The order of the low levels of He₃H₂⁶⁺ (centred square, R = 2.5 bohr)

Two electrons move in the continuum around fixed nuclei: He(2), H(1), He(3) and H(2) go round a square, at a distance R from He(1) at its centre, where R = 2.5. In atomic units Ĥ = h₁ + h₂ + 1/r₁₂, with h = −∇²/2 − 2/r_He(1) − 2/r_He(2) − 1/r_H(1) − 2/r_He(3) − 1/r_H(2). Energies omit the nuclear repulsion, 2·2/2.5 + 2·4/2.5 + 4·2/3.5355 + 1/5 + 4/5 ≈ 8.063. The point group is D2h, with He(1) at (0, 0, 0), He(2) at (2.50, 0, 0) and H(1) at (0, 2.50, 0) and the others placed by symmetry. Levels are numbered 1¹Ag, 2¹Ag, … in each sector. How much of their order can be proved?

Bounds are rounded outwards (lower ones down, upper ones up). Gaps come from the printed numbers.

The states of h below −1.36 are counted by the eigenvalues above 1 of its Birman–Schwinger kernel. Expanding that in 1925 Sturmians, with a bound on the rest, shows that eigenvalue number 28 is at most 0.986, so there are only 27: 7×ag + 5×b₃u + 4×b₂u + 4×b₁u + 3×b₁g + 2×b₂g + b₃g + au. Gaussian orbitals |i⟩ approximate those, and b₂g + b₂u + 2×ag + b₁g more allow for correlation. Bounds on their residuals prove h ≥ Σ eᵢ|i⟩⟨i| − 1.36(1 − P), where P projects on all 32. These are the main ones used below, with their radius about the centre of charge, their mean inverse distance from each kind of centre (which shows where they sit) and their e:

orbital | √⟨r²⟩ | ⟨1/r_He(1)⟩ | ⟨1/r_He(2)⟩ | ⟨1/r_H(1)⟩ | e
1ag | 0.938 | 1.95 | 0.42 | 0.40 | −4.421
1b₃u | 2.50 | 0.43 | 1.07 | 0.29 | −3.814
2ag | 2.51 | 0.51 | 1.09 | 0.29 | −3.760
1b₂u | 2.09 | 0.60 | 0.34 | 0.56 | −2.857
3ag | 2.4 | 0.61 | 0.33 | 0.63 | −2.631
1b₁u | 1.9 | 0.66 | 0.37 | 0.35 | −2.584
2b₃u | 2.0 | 0.69 | 0.56 | 0.35 | −2.545

Without repulsion a configuration has its bare energy, the sum of its e. A state with an electron outside P is only known to lie above −4.421 − 1.36 = −5.781, a ceiling on every bound from these orbitals. Bazley's projection restores part of the repulsion: by Cauchy–Schwarz, 1/r₁₂ is at least the operator that is (Q r₁₂ Q)⁻¹ on a set Q of configurations and 0 elsewhere, so that replacement lowers every level. Here Q holds all 1024 products, and the true Ĥ in the same space gives upper bounds (48 s). Each gap is relative to the level's distance below the one-electron ion at −4.413.

level | leading configuration (uncertified) | its bare energy | lower | upper | gap
1¹Ag | (1ag)² 52% | −4.421 − 4.421 = −8.842 | −7.977 | −7.918 | 1.7%
1³B₃u | 1ag 1b₃u 98% | −4.421 − 3.814 = −8.235 | −7.840 | −7.818 | 0.65%
1¹B₃u | 1ag 1b₃u 98% | −4.421 − 3.814 = −8.235 | −7.806 | −7.780 | 0.77%
1³Ag | 1ag 2ag over 99% | −4.421 − 3.760 = −8.181 | −7.780 | −7.756 | 0.72%
2¹Ag | 1ag 2ag 46% | −4.421 − 3.760 = −8.181 | −7.621 | −7.519 | 3.3%
2³B₃u | 1b₃u 2ag 98% | −3.814 − 3.760 = −7.574 | −7.347 | −7.329 | 0.62%
3¹Ag | (1b₃u)² 48% | −3.814 − 3.814 = −7.628 | −7.344 | −7.321 | 0.79%
1³B₂u | 1ag 1b₂u 97% | −4.421 − 2.857 = −7.278 | −6.801 | −6.778 | 0.97%
1¹B₂u | 1ag 1b₂u 93% | −4.421 − 2.857 = −7.278 | −6.754 | −6.719 | 1.5%
2¹B₃u | 1b₃u 2ag 83% | −3.814 − 3.760 = −7.574 | −6.641 | −6.483 | 7.6%
4¹Ag | 1ag 3ag 79% | −4.421 − 2.631 = −7.052 | −6.637 | −6.529 | 5.1%
2³Ag | 1ag 3ag 98% | −4.421 − 2.631 = −7.052 | −6.627 | −6.601 | 1.2%
5¹Ag | (2ag)² 43% | −3.760 − 3.760 = −7.520 | −6.575 | −6.469 | 5.2%
1³B₁u | 1ag 1b₁u 95% | −4.421 − 2.584 = −7.005 | −6.502 | −6.470 | 1.6%
3³B₃u | 1ag 2b₃u 96% | −4.421 − 2.545 = −6.966 | −6.450 | −6.406 | 2.2%
1¹B₁u | 1ag 1b₁u 90% | −4.421 − 2.584 = −7.005 | −6.449 | −6.395 | 2.7%
3¹B₃u | 1ag 2b₃u 86% | −4.421 − 2.545 = −6.966 | −6.375 | −6.283 | 4.9%
1¹B₁g | 1b₃u 1b₂u 87% | −3.814 − 2.857 = −6.671 | −6.342 | −6.328 | 0.73%
1³B₁g | 1b₃u 1b₂u 97% | −3.814 − 2.857 = −6.671 | −6.336 | −6.322 | 0.73%
2³B₂u | 2ag 1b₂u 97% | −3.760 − 2.857 = −6.617 | −6.280 | −6.265 | 0.81%
2¹B₂u | 2ag 1b₂u 96% | −3.760 − 2.857 = −6.617 | −6.279 | −6.264 | 0.81%

The same calculation puts every other level at −6.260 or above, so exactly 12·1 + 9·3 = 39 states lie lower, counting each level's spin and spatial degeneracy. The proved order is 1¹Ag < 1³B₃u < {1¹B₃u, 1³Ag} < 2¹Ag < {2³B₃u, 3¹Ag} < 1³B₂u < 1¹B₂u < {2¹B₃u, 4¹Ag, 2³Ag, 5¹Ag, 1³B₁u} < {3³B₃u, 1¹B₁u} < {3¹B₃u, 1¹B₁g, 1³B₁g} < {2³B₂u, 2¹B₂u}, with chains of overlapping enclosures in braces. Within braces, 4¹Ag lies below 1³B₁u; 2³Ag lies below 5¹Ag and 1³B₁u. Repulsion puts 1¹B₂u below 2¹B₃u, although 1ag 1b₂u starts 0.296 above 1b₃u 2ag.

Separate Temple–Lehmann bounds with correlated Gaussians narrow 1¹Ag to [−7.92683, −7.92501], 1³B₃u to [−7.819365, −7.818949] and 1¹B₃u to [−7.782505, −7.782334]. That sharpens the order to 1¹Ag < 1³B₃u < 1¹B₃u < 1³Ag < 2¹Ag < {2³B₃u, 3¹Ag} < 1³B₂u < 1¹B₂u < {2¹B₃u, 4¹Ag, 2³Ag, 5¹Ag, 1³B₁u} < {3³B₃u, 1¹B₁u} < {3¹B₃u, 1¹B₁g, 1³B₁g} < {2³B₂u, 2¹B₂u}. Within braces, 4¹Ag lies below 1³B₁u; 2³Ag lies below 5¹Ag and 1³B₁u.

Where one configuration makes up at least half of both a triplet and a singlet of the same symmetry, the best of these enclosures test Hund's rule. The means are those of the pure configuration in each spin:

configuration | levels | ⟨r₁₂⟩ | ⟨1/r₁₂⟩ | singlet − triplet | lower level
1ag 1b₃u | 1³B₃u, 1¹B₃u | 2.65, 2.46 | 0.414, 0.469 | [0.036444, 0.037031] | triplet
1b₃u 2ag | 2³B₃u, 2¹B₃u | 4.72, 1.19 | 0.227, 1.20 | [0.688, 0.864] | triplet
1ag 1b₂u | 1³B₂u, 1¹B₂u | 2.23, 2.05 | 0.520, 0.618 | [0.024, 0.082] | triplet
1ag 3ag | 2³Ag, 4¹Ag | 2.47, 2.43 | 0.457, 0.554 | [−0.036, 0.098] | undecided
1ag 1b₁u | 1³B₁u, 1¹B₁u | 2.10, 1.90 | 0.561, 0.681 | [0.021, 0.107] | triplet
1ag 2b₃u | 3³B₃u, 3¹B₃u | 2.07, 1.90 | 0.576, 0.726 | [0.031, 0.167] | triplet
1b₃u 1b₂u | 1³B₁g, 1¹B₁g | 3.13, 3.12 | 0.355, 0.365 | [−0.020, 0.008] | undecided
2ag 1b₂u | 2³B₂u, 2¹B₂u | 3.13, 3.13 | 0.357, 0.364 | [−0.014, 0.016] | undecided